Weighted clusters for the transverse-field Ising ferromagnet on a bond-depleted pyrochlore lattice, J = (−0.5, −1, −0.8, −0.6), h = 3

Spins 1/2 with Pauli matrices X, Y, Z sit on an infinite pyrochlore lattice with 1/3 of its bonds removed. Its 3D cell has eight sites (A1, A2, B1, B2, C1 to C4), and C1(0,1,0) is C1 shifted by (0,1,0) cells. Each cell's 16 bonds form four symmetry classes:
class 1, J₁ = −0.5: B1–C2, B1–C4, B2–C1, B2–C3 (making three-site paths)
class 2, J₂ = −1: A1–C1(0,1,0), A1–C2(1,−1,0), A2–C3(0,0,1), A2–C4(−1,1,0) (making three-site paths)
class 3, J₃ = −0.8: A1–C1, A1–C2, A2–C3(0,1,1), A2–C4 (making three-site paths)
class 4, J₄ = −0.6: A1–B1, A1–B2, A2–B1, A2–B2(0,1,1) (making chains)
H = Σ J ZᵢZⱼ − h Σ Xᵢ counts each bond once, with h = 3. Bound the ground-state energy per site, e.

Bounds are rounded outwards (lower ones down, upper ones up), and a tiny safety margin can shift even round values. Gaps and percentages come from the printed numbers.

Let z₁, z₂, z₃, z₄ be the means of ⟨ZZ⟩ over each class and x(A), x(B), x(C) those of ⟨X⟩ over each letter's sites. Then e = −0.25 z₁ − 0.5 z₂ − 0.4 z₃ − 0.3 z₄ − 0.75 x(A) − 0.75 x(B) − 1.5 x(C). A site's X term anticommutes with its half of its bonds, of norm 2.4 at an A site, 1.1 at a B site and 1.15 at a C site. Their squares add, so e ≥ −(1/4)√(3² + 2.4²) − (1/4)√(3² + 1.1²) − (1/2)√(3² + 1.15²) ≥ −3.3658.

Any state bounds e from above. These repeat a unit along the given cell vectors, perhaps with commuting or disjoint gates on top, so that interval arithmetic can evaluate them on the infinite lattice.
optimized unit | repeated by | e ≤
eight unentangled spins | (1,0,0) (0,1,0) (0,0,1) | −3.0022
eight spins with 16 commuting gates exp(−iθSᶻSᶻ), one a bond, in local axes | (1,0,0) (0,1,0) (0,0,1) | −3.0948
one 16-site cluster | (1,1,0) (1,0,1) (1,−1,0) | −3.0642
one 16-site cluster joined by four 4-site gates | (2,−1,0) (1,0,1) (0,1,0) | −3.0949

For Anderson's cluster bound, spread one cell's total couplings, −2 for z₁, −4 for z₂, −3.2 for z₃, −2.4 for z₄, −6 for x(A), −6 for x(B) and −12 for x(C), over the matching terms in a cluster, to make an operator W. Averaged over its symmetry copies, ⟨W⟩ = 8e in the ground state, so e ≥ λ/8 for its lowest eigenvalue λ. The weights can be tuned, and other terms added with weights that cancel over equivalent places, since neither changes that average. These are five of 37 clusters tried with tuned weights, each the best trade-off of bound and simplicity in its size range, except IV, picked as a weaker contrast:
I, a class-3 bond with four of its six neighbours: A1, C1, B2, C2(1,−1,0), B1, A1(0,−1,0)
II, a class-3 bond with five of its six neighbours: A1, C1, B2, C2(1,−1,0), B1, A1(0,−1,0), C1(0,1,0)
III, A1 with its six neighbours and four further sites: A1, B1, B2, C1, C2, C1(0,1,0), C2(1,−1,0), A1(0,−1,0), A1(−1,1,0), A2, A2(0,−1,−1)
IV, B1 with its four neighbours and six further sites: B1, A1, A2, C2, C4, C1, C3(0,1,1), B2, B2(0,1,1), C1(0,1,0), C3(0,0,1)
V, A1 with its six neighbours and six further sites: A1, B1, B2, C1, C2, C1(0,1,0), C2(1,−1,0), C3, C4, A2, A2(0,−1,−1), A1(0,−1,0), A1(−1,1,0)

The table has certified lower bounds on e, with the number of free weights in brackets. The gap is from a row's best bound to the best trial state's energy, relative to that energy's magnitude, 3.0949.
cluster | sites | bonds by class | equal weights | tuned weights | added pair terms | added three-site terms | gap | seconds
I | 6 | 1+2+1+2 | −3.2162 | −3.1494 (5) | −3.1491 (9) | −3.1491 (11) | 1.8% | 0.2
II | 7 | 1+3+1+2 | −3.2431 | −3.1377 (7) | −3.1334 (19) | −3.1333 (51) | 1.2% | 0.6
III | 11 | 2+4+2+4 | −3.2053 | −3.1172 (5) | −3.1158 (9) | not run | 0.68% | 1
IV | 11 | 4+2+4+4 | −3.1789 | −3.1574 (6) | −3.1573 (15) | not run | 2.0% | 2
V | 13 | 4+4+4+4 | −3.1789 | −3.1126 (8) | −3.1111 (19) | not run | 0.52% | 19
On V, tuned weights close 79% of the gap from −3.1789 and added pair terms 1.8%. The 7 sites of II beat the 11 of IV by 0.024.

Number the sites of III from 1 to 11. Each row's terms share its weight evenly.
for | terms | equal weight | mean in a ground state of that W | tuned weight
z₁ | 2–5, 3–4 | −2 | 0.262 | −2
z₂ | 1–6, 1–7 | −2 | 0.255 | −2
z₂ | 4–8, 5–9 | −2 | 0.295 | −2
z₃ | 1–4, 1–5 | −3.2 | 0.453 | −3.2
z₄ | 1–2, 1–3 | −1.2 | 0.281 | −1.7
z₄ | 2–10, 3–11 | −1.2 | 0.161 | −0.7
x(A) | 1 | −1.2 | 0.719 | −5.7
x(A) | 8, 9 | −2.4 | 0.945 | −0.3
x(A) | 10, 11 | −2.4 | 0.985 | 0
x(B) | 2, 3 | −6 | 0.937 | −6
x(C) | 4, 5 | −6 | 0.854 | −10.7
x(C) | 6, 7 | −6 | 0.966 | −1.3
Equal weights let x(A) be 0.719 on site 1 but 0.985 on the equivalent site 10. Tuning gives these two terms the weights −5.7 and 0, and both means become 0.919 in a mixture of the tuned W's lowest states. With these rounded weights, interval Cholesky factorization proves W ≥ −24.9467, so e ≥ −3.1184. The table's −3.1172 comes from a separate certificate, with the weights tuned to seven decimals.

That optimum still tells apart operators that the lattice makes equivalent. Added terms equalize the set below, the best of up to four tried, using one of the four further free weights.
added terms | mean beforehand | weight
Y₁Y₆, Y₁Y₇ | −0.144 | 0.86
Y₄Y₈, Y₅Y₉ | −0.165 | −0.86
The twelve earlier weights are now −2, −1.05, −2.95, −3.2, −1.71, −0.69, −5.34, −0.61, −0.05, −6, −11.48, −0.52. With this rounding, W ≥ −24.9270, so e ≥ −3.1159, a gain of 0.0025. The table's −3.1158 comes from a separate certificate, with all nine free weights tuned to seven decimals.

The best lower bound is the table's entry for V with added pair terms, whose certificate isn't printed. So −3.1111 ≤ e ≤ −3.0949, which is 0.0927 to 0.1089 below the unentangled state's −3.0022. Quantum Monte Carlo on 1152 sites at temperature 1/10 gives an uncertified −3.1016 ± 0.0005, 59% of the way from the lower bound to the upper.
uncertified mean | optimum of cluster V | best trial state | difference × coefficient in e
z₁ | 0.1384 | 0.0753 | 0.0158
z₂ | 0.2111 | 0.1643 | 0.0234
z₃ | 0.1895 | 0.1442 | 0.0181
z₄ | 0.1530 | 0.1207 | 0.0097
x(A) | 0.9188 | 0.9410 | −0.0167
x(B) | 0.9652 | 0.9802 | −0.0113
x(C) | 0.9575 | 0.9727 | −0.0228
The last column adds up to 0.0162, which is cluster V's gap.

Retuning cluster III, without added terms, at other values of h gives these bounds, beside some of its uncertified means:
h | e ≥ | x(A) | x(B) | x(C)
0 | −1.4501 | 0.00 | 0.00 | 0.00
1 | −1.6407 | 0.23 | 0.44 | 0.42
2 | −2.2229 | 0.70 | 0.84 | 0.82
4 | −4.0818 | 0.96 | 0.99 | 0.98
5 | −5.0633 | 0.98 | 0.99 | 0.99
7 | −7.0439 | 0.99 | 1.00 | 0.99
Used as a trial state at another h, the original ground state has energy e + (−0.25 x(A) − 0.25 x(B) − 0.5 x(C))(h − 3), which can't be below that row's bound. Since e ≤ −3.0949, h = 5 gives 0.25 x(A) + 0.25 x(B) + 0.5 x(C) ≤ (−5.0633 + 3.0949)/(−2) ≤ 0.985 and h = 2 gives 0.25 x(A) + 0.25 x(B) + 0.5 x(C) ≥ (−2.2229 + 3.0949)/1 ≥ 0.872.